Moment hierarchy for the spin-1/2 Heisenberg model on the bond-decorated hyperhoneycomb lattice, J = (0.8, 1)

Spins 1/2 sit on the infinite hyperhoneycomb lattice with an extra site on every bond. Its 3D cell has ten sites (A1 to A4, B1, B2, C1 to C4), and C1(0,−1,0) is C1 shifted by (0,−1,0) cells. Each cell's twelve bonds form two symmetry classes:
class 1, J₁ = 0.8: A1–B1, A2–B2, A3–B1, A4–B2 (making three-site paths)
class 2, J₂ = 1: A1–C1, A1–C2, A2–C1(0,−1,0), A2–C2, A3–C3(0,0,1), A3–C4(−1,0,1), A4–C3, A4–C4 (making chains)
H = Σ J Sᵢ·Sⱼ counts each bond once, with ħ = 1. Bound the ground-state energy per site, e.

Bounds and proved ranges are rounded outwards (lower ends down, upper ends up), and a tiny safety margin can shift even round values. Gaps and percentages come from the printed numbers.

Let c₁, c₂ be the means of ⟨S·S⟩ over each class. Then e = 0.32 c₁ + 0.8 c₂. Squares give a first bound. Their four-spin terms cancel by S×S = iS, and an unbonded pair is given its extreme S·S.
Let S be A1's spin, and L₁ the spin of B1 and L₂ the sum over C1, C2. For U = −2.31 S − 0.37 L₁ − 0.5 L₂ + iS×(0.75 L₁ + L₂) and V = 1.16 + S·(0.75 L₁ + L₂),
  0 ≤ U†·U + V² = 5.347675 + 5.7969 S·L₁ + 7.25 S·L₂ + 0.558775 L₁² + 1.495 L₁·L₂ + L₂².
On average S·L₁ = c₁, S·L₂ = 2c₂, L₁² = 0.75, L₁·L₂ ≤ 0.5 and L₂² ≤ 2, so 5.7969 c₁ + 14.5 c₂ ≥ −1362281/160000.
Multiplying by 0.05517 gives e ≥ −0.46974 + R, with the remainder R = 0.00019 c₁ + 0.00004 c₂ (rounded away from zero). Since c₁ ≥ −3/4 and c₂ ≥ −3/4, R ≥ −0.00018. So e ≥ −0.4700.

Any state bounds e from above. These repeat a unit along the given cell vectors, perhaps with commuting or disjoint gates on top, so that interval arithmetic can evaluate them on the infinite lattice.
optimized unit | repeated by | e ≤
ten unentangled spins | (1,0,0) (0,1,0) (0,0,1) | −0.28 + 10⁻⁶
ten spins with 12 commuting gates exp(−iθSᶻSᶻ), one a bond, in local axes | (1,0,0) (0,1,0) (0,0,1) | −0.4136
two 10-site clusters | (1,1,0) (1,0,−1) (1,−1,0) | −0.4026
two 10-site clusters joined by four 4-site gates | (1,1,0) (1,0,−1) (1,−1,0) | −0.4312

The matrix ⟨P†Q⟩ over any list of operators is positive semidefinite in every state. A ground state averaged over symmetries keeps its energy, so entries can be equated under translations and 16 point operations, and many vanish or coincide by spin symmetries and time reversal. Optimizing over the remaining entries, or moments, is a semidefinite program, whose dual certificate is verified in interval arithmetic. Lists are centred on A1, B1 and C1, with 1 included, and reach is the sum of an operator's sites' distances from the centre, in bonds. For example, with A1, B1, C1 as sites 0 to 2, the matrix's real part, summed over components, includes
P \ Q | S₀ | S₁ | S₂ | iS₀×S₁ | iS₀×S₂
S₀ | 3/4 | c₁ | c₂ | −c₁ | −c₂
S₁ | c₁ | 3/4 | ⟨S₁·S₂⟩ | c₁ | 0
S₂ | c₂ | ⟨S₁·S₂⟩ | 3/4 | 0 | c₂
iS₀×S₁ | −c₁ | c₁ | 0 | 3/8 − (1/2)c₁ | (1/2)⟨S₁·S₂⟩
iS₀×S₂ | −c₂ | 0 | c₂ | (1/2)⟨S₁·S₂⟩ | 3/8 − (1/2)c₂

rung | operators added (how many at each centre) | moments | e ≥ | relative gap to −0.4312 | uncertified c₁, c₂ | seconds
1 | Sᵢ to reach 1 (4+3+3) | 6 | −0.8401 | 95% | −0.75, −0.75 | <0.1
2 | Sᵢ to reach 8 (91+91+91) | 318 | −0.8401 | 95% | −0.75, −0.75 | 0.3
3 | Sᵢ·Sⱼ on bonds to reach 9 (30+26+26) | 403 | −0.5885 | 36% | −0.49, −0.54 | 0.4
4 | Sᵢ×Sⱼ on bonds to reach 9 (30+26+26) | 573 | −0.4656 | 8.0% | −0.39, −0.42 | 0.8
5 | rank-2 SᵢSⱼ on bonds to reach 9 (30+26+26) | 573 | −0.4656 | 8.0% | −0.39, −0.42 | 0.8
6 | products of spins two steps apart to reach 4 (36+33+33) | 897 | −0.4551 | 5.5% | −0.38, −0.42 | 1
7 | three-spin products to reach 3 (24+20+20) | 1370 | −0.4446 | 3.1% | −0.37, −0.41 | 2
8 | Sᵢ·Sⱼ on bonds to reach 13 (66+58+58); Sᵢ×Sⱼ on bonds to reach 15 (90+90+90); rank-2 SᵢSⱼ on bonds to reach 13 (66+58+58); products of spins two steps apart to reach 10 (153+141+141); three-spin products to reach 8 (60+44+44) | 4322 | −0.4439 | 2.9% | −0.37, −0.41 | 47
Rank 2 is the symmetric traceless part of the tensor product, and pairs two steps apart get all three products. Three-spin products live on connected triples, as Sᵢ(Sⱼ·Sₖ) and Sᵢ·(Sⱼ×Sₖ). The levels of a two-arm star require 2c₂ ≥ −1, but rungs 1, 2 and 3 have −1.50, −1.50 and −1.08. Rung 4 has −0.84.

Starting from rung 7's −0.4446, each group of operators is either dropped or extended by one shell, and the extensions' gains were used to choose rung 8:
operators | e ≥ if dropped | next reach (how many) | moments | e ≥ if extended
Sᵢ | −0.4477 | not run | – | –
Sᵢ·Sⱼ on bonds | −0.4446 | 11 (42+42+42) | 1467 | −0.4446
Sᵢ×Sⱼ on bonds | −0.4512 | 11 (42+42+42) | 1562 | −0.4444
rank-2 SᵢSⱼ on bonds | −0.4446 | 11 (42+42+42) | 1659 | −0.4446
products of spins two steps apart | −0.4456 | 6 (63+57+57) | 1576 | −0.4444
three-spin products | −0.4551 | 5 (24+28+28) | 1465 | −0.4445
Dropping three-spin products costs most, 0.0105 or 78% of that rung's gap. Adding Sᵢ·Sⱼ on bonds gained 0.2516 at first, but none of that is lost by dropping them now.

Rung 8 raises the −0.4700 worked out above to −0.4439, with a separate certificate that isn't printed. So −0.4439 ≤ e ≤ −0.4312, which is 0.1512 to 0.1639 below the unentangled state's −0.28. Quantum Monte Carlo on 1440 sites at temperature 1/40 gives an uncertified −0.4347 ± 0.0001, 72% of the way from the lower bound to the upper. Minimizing and maximizing a mean under rung 7 and e ≤ −0.4312 bounds it too.
symmetry-averaged mean | rung 8, uncertified | best trial state | proved range
c₁ | −0.368 | −0.353 | −0.452 to −0.244
c₂ | −0.408 | −0.398 | −0.442 to −0.358
S·S on A1–A2 (2 steps) | 0.171 | not run | 0.080 to 0.225
S·S on A1–A3 (2 steps) | 0.146 | not run | −0.030 to 0.228
S·S on A1–B2 (3 steps) | −0.163 | not run | −0.282 to −0.009
S·S on A1–C1(0,−1,0) (3 steps) | −0.155 | not run | −0.265 to 0.007
S·S on A1–A4 (4 steps) | 0.112 | not run | not run

At other values of J₁, rung 7 and a state with commuting gates, its repeating unit and angles chosen afresh for each row, give these bounds, beside the rung's uncertified means:
J₁ | e ≥ | e ≤ | relative gap | c₁ | c₂ | S·S on A1–A2
0.2 | −0.3735 | −0.3406 | 9.7% | −0.21 | −0.45 | 0.20
0.4 | −0.3926 | −0.3620 | 8.5% | −0.27 | −0.44 | 0.19
0.6 | −0.4167 | −0.3866 | 7.8% | −0.33 | −0.42 | 0.18
1 | −0.4752 | −0.4423 | 7.4% | −0.40 | −0.40 | 0.17
1.2 | −0.5077 | −0.4725 | 7.4% | −0.42 | −0.39 | 0.16
1.6 | −0.5764 | −0.5357 | 7.6% | −0.44 | −0.37 | 0.15